Onsager's bound for 23 line charges in a round harmonic trap

23 classical line charges (or point vortices) move in a plane: 15 of kind A (charge q = 3, stiffness s = 1) and 8 of kind B (charge q = 2, stiffness s = 8). A pair at distance r has the energy −qq′ ln r, and the trap gives each particle qsρ²/2, where ρ is its distance from the centre. A charge 4 of the same sign is fixed at the centre. Enclose the lowest energy E₀.

Bounds are rounded outwards (lower ones down, upper ones up). Percentage gaps come from the printed bounds.

Onsager's idea is to smear each charge over a disc of radius a. By Newton's theorem that can only lower the repulsions, and it adds the self-energy q²(1/8 − ½ ln a). The result is a charged fluid, whose energy is convex in its density, so it can't lie below the fluid's equilibrium.

The fluid. A layer that encloses the charge y balances at ρ² = y/s, and adds (y/2)(1 − ln(y/s)) per unit charge, whose integral is y²(3/8 − ¼ ln(y/s)). Stiffer kinds lie inside, with empty gaps between them.
kind | y | ρ | energy
B | 4 to 20 | 0.707 to 1.581 | 49.60
A | 20 to 65 | 4.472 to 8.062 | −2675.25
The total is −2625.65.

Smearing also raises a particle's trap energy by (1/4)qsa². The two costs are least at a² = q/s, when the disc has the fluid's density, and then total q²(3/8 − ½ ln a). The table uses the unrounded a.
kind | a | cost each | cost in all
A | 1.7321 | 0.90312 | 13.55
B | 0.5 | 2.88629 | 23.09
Subtracting 36.64 gives E₀ ≥ −2662.29.

The best of 300 numerical descents gives −2662.29 ≤ E₀ ≤ −2659.38. Its particles lie at these ρ:
kind | fluid | crystal | 2a | median distance to the nearest particle of any kind
A | 4.47–8.06 | 15 at 6.12–6.67 | 3.46 | 2.69
B | 0.71–1.58 | 8 at 1.17 | 1.00 | 0.90

Overlapping discs account for 27.8% of the gap (uncertified, from unrounded values): 15 AA pairs within 3.46, the closest at 2.66 (27.4%) and 8 BB pairs within 1.00, the closest at 0.90 (0.4%). The rest is the smeared crystal's energy above the fluid's. Relative to Σq² = 167, the gap is 1.7%. Other shapes, each at its best size, do no better:
smearing | lower bound | gap
hollow rings | −2670.4 | 6.6%
Gaussian clouds | −2665.52 | 3.7%
discs of one radius, 0.983 | −2689.8 | 18%